Octupole sum rules for the m = 2 state of planar hydrogen, and the bounds that they give

In atomic units and the continuum, H = −½∇² − 1/r in the plane, and ψ is its nodeless state with m = 2, of energy E = −2/25. The operator W = (x + iy)³ raises its angular momentum by 3. Let w be the weights of the normalized Wψ on the levels of H, continuum included, and ω their energies above E, in units of 2|E|. From the sums t_k = Σw/ωᵏ, bound the weight C in the continuum; and P = Σwω/(ω² − ν²), this channel's part of the response at the real frequency ν = 1/3. Bounds are rounded outwards. Widths are taken from the printed bounds; other table entries, intermediate steps and diagnostics use unrounded values.

With s = 2r/5, the reduced radial function of Wψ is g = s^(11/2) e⁻ˢ, with the moments ⟨s⁻²⟩ = 2/55, ⟨s⁻¹⟩ = 2/11, ⟨s⟩ = 6, ⟨s²⟩ = 39 and ⟨s³⟩ = 273. In its channel, K = (H − E)/(2|E|) acts as K sʲg = [(j + 3)sʲ⁻¹ − ½j(j + 10)sʲ⁻²]g. Its lowest levels are ω₁ = ½(1 − (5/11)²) = 48/121 and ω₂ = ½(1 − (5/13)²) = 72/169, and the continuum starts at ½. Since Kg = 3g/s, t₋₁ = 6/11 and t₋₂ = 18/55.

Inverse powers stay polynomial (Dalgarno–Lewis). Matching from the top power down gives K⁻¹g = (11/24 + s/4)g, K⁻²g = (1397/2880 + 127s/480 + s²/20)g and K⁻³g = (47839/69120 + 4349s/11520 + 41s²/480 + s³/120)g. So t₁ = 11/24 + 3/2 = 47/24, t₂ = ‖K⁻¹g‖²/‖g‖² = 121/576 + 11/8 + 39/16 = 2317/576, and likewise t₃ = 591907/69120, t₄ = 31086089/1658880 and t₅ = 1668352507/39813120. All sums to t₁₈ take 31 ms in exact arithmetic. They are moments in u = 1/ω, which lies between 0 and 121/48. Gauss's rule with k free nodes matches 2k moments, and Radau's, with one more node fixed, matches 2k + 1. If a function's next derivative keeps one sign, so does the error of either.

The continuum is u ≤ 2. Under the weights w, u has mean 47/24 and variance 2317/576 − (47/24)² = 3/16. By Cantelli, C ≥ (1/24)²/(3/16 + (1/24)²) = 1/109 ≈ 0.009174. With k = 2, the rule that has a node at 2 puts the rounded weights 0.1854 at 1.170, 0.6107 at 2.000 and 0.2039 at 2.550 (a node may lie outside the spectrum). Its weight below 2, without and with that node, encloses C (Chebyshev–Markov–Stieltjes). The width is that node's weight.
k | last sum used | lower | upper | width/C
1 | t₂ | 0.00 | 1.00 | 205%
2 | t₄ | 0.185 | 0.797 | 125%
3 | t₆ | 0.262 | 0.717 | 93%
4 | t₈ | 0.262 | 0.717 | 93%
5 | t₁₀ | 0.309 | 0.667 | 73%
6 | t₁₂ | 0.347 | 0.626 | 57%
The closed-form spectrum gives C = 0.487729 to six digits (uncertified).

P is the integral of v/(1 − v/9) over v = u², with weights wω whose moments are t₋₁, t₁, t₃, …; these rules are its Padé approximants. The mean is t₁/t₋₁ = 517/144, and the function is convex, so P ≥ (47/24)/(1 − 517/1296) = 2538/779 ≈ 3.258. The variance of v is 388399/138240. All derivatives are positive, so a node at the end, 1/ω₁² = 14641/2304, gives an upper bound. It takes the share 0.26883 and leaves the rest at 2.5739, so P ≤ (6/11)(0.26883×21.619 + 0.73117×3.6048) ≈ 4.608.
k | last sum used | Gauss | Radau | width/P
1 | t₃ | 3.25 | 4.61 | 32%
2 | t₇ | 4.14 | 4.29 | 3.5%
3 | t₁₁ | 4.249 | 4.263 | 0.33%
4 | t₁₅ | 4.2597 | 4.2608 | 0.026%
The closed-form spectrum gives P = 4.26070 to six digits (uncertified).